The hyperfine ground state of a manganese ion with 23 nuclei

A spin 2, S₁, has H = Σ A S₁·I (model values, MHz) with 1 × ⁵⁵Mn (I = 5/2, A = 50), 12 × ¹⁹F (I = 1/2, A = 15), 6 × ¹⁴N (I = 1, A = 1), 2 × ¹⁹F (I = 1/2, A = −2) and 2 × ¹⁴N (I = 1, A = −12). Bound the lowest energy E₀.

Bounds are rounded outwards (lower ones down, upper ones up), term by term in the sums for δ. Errors come from the printed bounds.

E₀ is at least the sum of the minima of H's parts, and for spins a ≤ b a dot product lies between −a(b+1) and ab. Nucleus by nucleus, E₀ ≥ −50×2×(5/2 + 1) − 12×15×(1/2)×(2 + 1) − 6×1×1×(2 + 1) − 2×2×2×(1/2) − 2×12×2×1 = −690.

Call the groups' total spins S₂ to S₆. A star of bonds has no sign problem, so by Perron–Frobenius the ground state has each at its largest size, K = 5/2 for S₂, 12×1/2 = 6 for S₃, 6×1 = 6 for S₄, 2×1/2 = 1 for S₅ and 2×1 = 2 for S₆. Lieb–Mattis gives its total spin, S = |5/2 + 6 + 6 − 1 − 2 − 2| = 19/2. The collinear state gives E₀ ≤ −2×(50×5/2 + 15×6 + 1×6 + 2×1 + 12×2) = −494, and group by group E₀ ≥ −50×2×(5/2 + 1) − 15×2×(6 + 1) − 1×2×(6 + 1) − 2×2×1 − 12×2×2 = −626.

Slice the couplings into nested layers, each with one coupling to a sum of spins S(…):
  35 S₁·S₂ ≥ −35×2×(5/2 + 1) = −245
  14 S₁·S(2,3) ≥ −14×2×(17/2 + 1) = −266
  S₁·S(2,3,4) ≥ −1×2×(29/2 + 1) = −31
  −2 S₁·S₅ ≥ −2×2×1 = −4
  −12 S₁·S₆ ≥ −12×2×2 = −48
So E₀ ≥ −594.

The negative couplings give at least −52, and the positive ones can be treated better. Split S₁ into 4 spins 1/2, and minimize each alone. For spin 1/2 and A > 0 the ground state has every group up and the central spin down, mixed with single flip-flops. Its energy is −ΣAK/2 − δ, where the secular equation reads δ = Σ A²K/(2ΣAK + 2δ − A). Here 2ΣAK = 442 and A²K = 50²×5/2 = 6250, 15²×6 = 1350, 1²×6 = 6. The right side falls with δ, so upper and lower bounds alternate, starting from half the largest A:
  δ ≤ 25 gives δ ≥ 6250/442 + 1350/477 + 6/491 ≥ 14.14 + 2.83 + 0.01 = 16.98
  δ ≥ 16.98 gives δ ≤ 6250/425.96 + 1350/460.96 + 6/474.96 ≤ 14.68 + 2.93 + 0.02 = 17.63
  δ ≤ 17.63 gives δ ≥ 6250/427.26 + 1350/462.26 + 6/476.26 ≥ 14.628 + 2.92 + 0.012 = 17.56
  δ ≥ 17.56 gives δ ≤ 6250/427.12 + 1350/462.12 + 6/476.12 ≤ 14.633 + 2.922 + 0.013 = 17.568
So E₀ ≥ −52 − 4×(442/4 + 17.568) = −564.272.

From above, couple spins of sizes a and b to c (a ⊗ b → c), step by step. In a coupled state Sᵢ acts as gᵢS(X) (projection theorem), with g = 1 at first. Joining X to Y adds the energy G times the product S(X)·S(Y), where G = Σ A gᵢgⱼ over the bonds between them:
  Align S(1,6) to 4: g = 1/2, inner bonds −12×4 = −48.
  S₃ with S₅, 6 ⊗ 1 → 5: product (30 − 42 − 2)/2 = −7, G = 0, energy 0; g scales by (42 − 7)/30 = 7/6 and −1/6.
  S₂ with S(3,5), 5/2 ⊗ 5 → 15/2: product (63.75 − 8.75 − 30)/2 = 12.5, G = 0, energy 0; g scales by (8.75 + 12.5)/63.75 = 1/3 and 2/3.
  S(1,6) with S(2,3,5), 4 ⊗ 15/2 → 7/2: product (15.75 − 20 − 63.75)/2 = −34, G = 50×(1/3)×(1/2) + 15×(1/2)×(7/9) − 2×(−1/9)×(1/2) = 257/18, energy −4369/9; g scales by (20 − 34)/15.75 = −8/9 and 17/9.
  S(1,2,3,5,6) with S₄, 7/2 ⊗ 6 → 19/2: product (99.75 − 15.75 − 42)/2 = 21, G = 1×(−4/9) = −4/9, energy −28/3.
So E₀ ≤ −48 − 4369/9 − 28/3 = −4885/9, with S = 19/2.

Diagonalizing 1630 states certifies −556.82 ≤ E₀ ≤ −556.81 MHz. Measured from the upper end, and relative to the 62.81 that it gains below the collinear state, the errors are 212% for nuclei, 110% for groups, 59% for layers, 12% for δ and 22% for the coupled state. At total Sᶻ = 19/2, ⟨Sᶻ⟩ ≈ −1.593 for S₁, 2.113 for S₂, 5.591 for S₃, 5.972 for S₄, −0.885 for S₅ and −1.698 for S₆.